Density-matrix conditions for p-phenylenediamine in the Pariser–Parr–Pople model

The molecule is C₆H₈N₂, with the SMILES Nc1ccc(N)cc1. Its eight heavy atoms, numbered in that order, have one π orbital each, and the eight bonds are 1–2–3–4–5–6, 7–8, 2–8 and 5–7. The Hamiltonian is H = −t Σ hᵢⱼ + Σ εᵢnᵢ + U Σ nᵢ↑nᵢ↓ + Σ Vᵢⱼ(nᵢ − zᵢ)(nⱼ − zⱼ), where hᵢⱼ = Σσ (c†ᵢσ cⱼσ + h.c.) hops along a bond. Here t = 2.4 eV and U = 11.26 eV. The site energy εᵢ is −10 eV on nitrogens 1 and 6, and 0 elsewhere. The core charge zᵢ is 2 on atoms 1 and 6, and 1 elsewhere. The geometry is idealized as flat, with bonds of 1.4 Å, regular rings and radial bonds from the rings. The last sum has each pair of atoms once. At r Å apart, Vᵢⱼ is Ohno's form U/√(1 + (Ur/14.4)²) rounded to 0.01 eV, which at the shortest distances gives 7.59 eV at 1.40 Å, 5.25 eV at 2.425 Å and 4.68 eV at 2.80 Å.

We bound E₀, the lowest energy of this finite lattice model with 10 π electrons and any spin, by minimizing ⟨H⟩ under conditions that every two-electron density matrix obeys. The dual solutions are verified in interval arithmetic.

Bounds are rounded outwards (lower ones down, upper ones up). Gaps, gains and their percentages come from the printed numbers.

The Hückel levels are −10.624, −10.593, −4.484, −2.400, −1.940, 2.400, 2.708 and 4.933 eV, so 10 free electrons close a shell below a gap of 4.340 eV. The best determinant found gives E₀ ≤ −32.768 eV and a Lanczos vector of spin 0 over 3136 determinants gives E₀ ≤ −33.588 eV, a correlation energy of 0.820 eV.

Averaged over spin rotations and the four permutations of the atoms that preserve H, the one- and two-electron density matrices have 334 distinct entries, which fix ⟨H⟩ and are tied by ⟨Σnᵢ⟩ = 10 and ⟨c†c(Σnᵢ − 10)⟩ = 0. Condition D asks for ⟨A†A⟩ ≥ 0 for every combination A of products cc, which gives blocks of 36 singlet and 28 triplet pairs. Alone, it lets all 45 electron pairs take the ground state of two electrons with the one-body terms divided by 9, after the products of charges are expanded. That energy is at least −7.8832 eV for a singlet and −7.8830 eV for a triplet, so E₀ ≥ 215.96 + 45×(−7.8832) = −138.7840 eV. This puts 4.96 electrons in one orbital.

Q does the same for c†c†, and G for c†c less a constant, with 64 charge and 64 spin operators. T1 and T2 ask for ⟨A†A + AA†⟩ ≥ 0 with A made of ccc or of c†cc, in which three-electron terms cancel; T2 has 512 spin-½ and 224 spin-3/2 operators. Symmetry splits the blocks further.

conditions | largest block | seconds | E₀ ≥ | gap/correlation energy
DQ | 14 | 0.4 | −40.900 | 892%
DG | 20 | 0.8 | −33.903 | 38%
DQG | 20 | 0.9 | −33.731 | 17%
DQG + T1 | 47 | 2.7 | −33.633 | 5.5%
DQG + T2 terms within a bond | 20 | 1.0 | −33.731 | 17%
DQG + T2 terms on any two atoms | 54 | 1.6 | −33.710 | 15%
DQG + T1 + T2 | 144 | 20 | −33.608 | 2.4%

The optima found violate the missing conditions by these lowest eigenvalues, for A with a unit vector of coefficients over distinct products of spin orbitals.

optimum | Q (singlet, triplet) | G (charge, spin) | T1 (spin ½, 3/2) | T2 (spin ½, 3/2)
D | −3.9, −3.9 | −19, −20 | −3.9, −3.9 | −20, −20
DQ | imposed | −2.0, −1.9 | −0.50, −0.50 | −2.0, −1.9
DG | −0.035, −0.012 | imposed | −0.029, −0.012 | −0.037, −0.019
DQG | imposed | imposed | −0.0085, −0.0057 | −0.013, −0.0098
DQG + T1 | imposed | imposed | imposed | −0.0017, −0.0015

A most violated T2 operator at the DQG optimum has 2%, 30% and 68% of its weight on one, two and three atoms. Of the 0.123 eV that T1 and T2 gain together, T1 alone brings 80% and T2 within bonds 0%. Taking one block out of DQG lowers its unrounded bound (in eV) by 4.662 for G's charge block, 0.252 for G's spin block, 0.104 for Q's singlets, 0.028 for D's singlets and 0.021 for Q's triplets, and by under 0.001 for D's triplets. Some of the uncertified optimal moments compare with the symmetry-averaged trial state's as follows.

moment | DQ | DQG | all five | trial state
⟨n₁⟩ | 1.753 | 1.835 | 1.837 | 1.838
⟨n₂⟩ | 1.198 | 1.038 | 1.038 | 1.037
⟨n₃⟩ | 1.025 | 1.063 | 1.063 | 1.062
⟨n₁↑n₁↓⟩ | 0.753 | 0.837 | 0.839 | 0.841
⟨n₂↑n₂↓⟩ | 0.198 | 0.229 | 0.233 | 0.234
⟨n₃↑n₃↓⟩ | 0.025 | 0.225 | 0.232 | 0.233
⟨h₁₂⟩ | 0.766 | 0.782 | 0.779 | 0.778
⟨h₂₃⟩ | 0.135 | 1.161 | 1.168 | 1.170
⟨h₃₄⟩ | 0.019 | 1.297 | 1.305 | 1.308
⟨S₁·S₂⟩ | −0.0001 | −0.050 | −0.050 | −0.050
⟨S₂·S₃⟩ | −0.001 | −0.194 | −0.185 | −0.184
⟨S₃·S₄⟩ | −0.002 | −0.244 | −0.233 | −0.232
natural occupation 4 | 1.005 | 1.938 | 1.941 | 1.943
natural occupation 5 | 1.005 | 1.925 | 1.931 | 1.935
natural occupation 6 | 1.000 | 0.073 | 0.067 | 0.063
natural occupation 7 | 1.000 | 0.067 | 0.065 | 0.062

As the electron number N varies, the first three rungs give these lower bounds.

N | best determinant | trial spin | E₀ ≤ | DQ | DG | DQG | last gap/correlation energy
8 | −33.838 | 0 | −34.953 | −57.061 | −35.313 | −35.216 | 24%
9 | −36.074 | 1/2 | −36.888 | −50.610 | −37.690 | −37.265 | 46%
10 | −32.768 | 0 | −33.588 | −40.900 | −33.903 | −33.731 | 17%
11 | −21.064 | 1/2 | −21.685 | −25.925 | −22.354 | −21.959 | 44%
12 | −2.585 | 1 | −3.062 | −5.578 | −3.889 | −3.350 | 60%